Ground-state phase diagram of the hard-core lattice gas on the square lattice

The infinite square lattice consists of the integer points (x, y), with metric R² = x² + y². Each site has an occupation n = 0 or 1, and H = Σ V nᵢnⱼ − Σ μ nᵢ, counting each pair once, with couplings labelled by symmetry class. No two particles may form a pair of class 1, 2 or 3.

class | R² | example | pairs per site
1 | 1 | (0,0) to (1,0) | 2
2 | 2 | (0,0) to (1,1) | 2
3 | 4 | (0,0) to (2,0) | 2
4 | 5 | (0,0) to (2,1) | 4
6 | 9 | (0,0) to (3,0) | 2

Bound the ground-state energy per site, E₀, for all real V₄, V₆ and μ.

With spatial averages θ = ⟨n⟩ and P = ⟨nᵢnⱼ⟩, the energy per site is E = −μθ + 4V₄P₄ + 2V₆P₆. An inequality that holds in every state of a small cluster can be averaged over all the cluster's symmetry images. That makes it a linear constraint on these moments in any configuration, periodic or not. Below, a, b, c, … are the values on a cluster's sites, in order, and brackets give the classes of their pairs.

On the 4-site cluster a (0,−1), b (−2,0), c (1,0), d (0,1) [ac, ad, cd excluded; ab, bd in class 4; bc in 6], the integer N = a−b+c+d has ⟨N⟩ = 2θ and ⟨N²⟩ = 4θ − 4P₄ − 2P₆, so N(N−1) ≥ 0 gives L₁ = θ − 2P₄ − P₆ ≥ 0.
On the 8-site cluster a (0,−1), b (1,−1), c (−1,0), d (0,0), e (1,0), f (2,0), g (0,1), k (1,1) [ab, ac, ad, ae, ag, bd, be, bf, bk, cd, ce, cg, de, df, dg, dk, ef, eg, ek, fk, gk excluded; af, ak, bc, bg, ck, fg in 4; cf in 6], N = a+b+c+d+e+f+g+k has ⟨N⟩ = 8θ and ⟨N²⟩ = 8θ + 12P₄ + 2P₆, so (N−1)(N−2) ≥ 0 gives L₂ = 1 − 8θ + 6P₄ + P₆ ≥ 0.
On a (1,−1), b (0,0), c (1,0), d (2,0), e (−1,1), f (0,1), g (1,1), k (2,1), l (0,2), m (1,2), o (2,2), add these lines, whose means follow the arrows:
  a + e − 2(b + c + d + f + g + k + l + m + o) → −16θ
  3(ak + em) + 2(bk + bm + cl + co + df + dm + fo + kl) − (af + ce) → 20P₄
  −(am + ek) → −2P₆
  2(bo + dl) − 4ae → 0, in a further class 5, with R² = 8
  ao + eo − (al + de) → 0, in a further class 7, with R² = 10
Over 40 allowed states the least sum is −2, so L₃ = 1 − 8θ + 10P₄ − P₆ ≥ 0.

These, with the obvious P₄ ≥ 0 and P₆ ≥ 0, enclose a polytope with 5 vertices. As E is linear, its least value at a vertex bounds E₀ from below.

vertex | k with Lₖ = 0 | θ | P₄ | P₆ | E
I | 1 | 0 | 0 | 0 | 0
II | 1, 2 | 1/5 | 1/10 | 0 | (2V₄ − μ)/5
III | 1, 2, 3 | 1/6 | 1/24 | 1/12 | (V₄ + V₆ − μ)/6
IV | 2, 3 | 1/8 | 0 | 0 | −μ/8
V | 1, 3 | 1/9 | 0 | 1/9 | (2V₆ − μ)/9

Periodic structures realize these:
I: the empty lattice.
II: particles only where 2x − y ≡ 0 mod 5 (5-site √5×√5 cell).
III: particles only where 2x − y ≡ 0 mod 6 (6-site cell).
IV: particles only at (0,0), with periods (2,2), (2,−2) (8-site 2√2×2√2 cell).
V: particles only at (0,0), with periods (3,0), (0,3) (9-site 3×3 cell).

As all 5 are realized, the bound is always exact. A realized vertex is a ground state wherever no adjacent vertex (in brackets) is lower:
I: 2V₄ ≥ μ (II), μ ≤ 0 (IV), 2V₆ ≥ μ (V).
II: μ ≥ 2V₄ (I), 5V₆ + μ ≥ 7V₄ (III), 3μ ≥ 16V₄ (IV).
III: 7V₄ ≥ 5V₆ + μ (II), μ ≥ 4V₄ + 4V₆ (IV), V₆ + μ ≥ 3V₄ (V).
IV: μ ≥ 0 (I), 16V₄ ≥ 3μ (II), 4V₄ + 4V₆ ≥ μ (III), 16V₆ + μ ≥ 0 (V).
V: μ ≥ 2V₆ (I), 3V₄ ≥ V₆ + μ (III), 16V₆ + μ ≤ 0 (IV).

The last table starts from the box in which each moment has its own range, and admits the Lₖ by cluster size. It counts the region's vertices and those that a structure realizes. The searches whose results were kept took 0.1 s, with candidate clusters and inequalities already listed.

inequalities | vertices | realized | relative volume
none | 8 | 1 | 3700
up to 4 sites | 4 | 1 | 309
up to 8 sites | 4 | 3 | 1.10
up to 11 sites | 5 | 5 | 1.00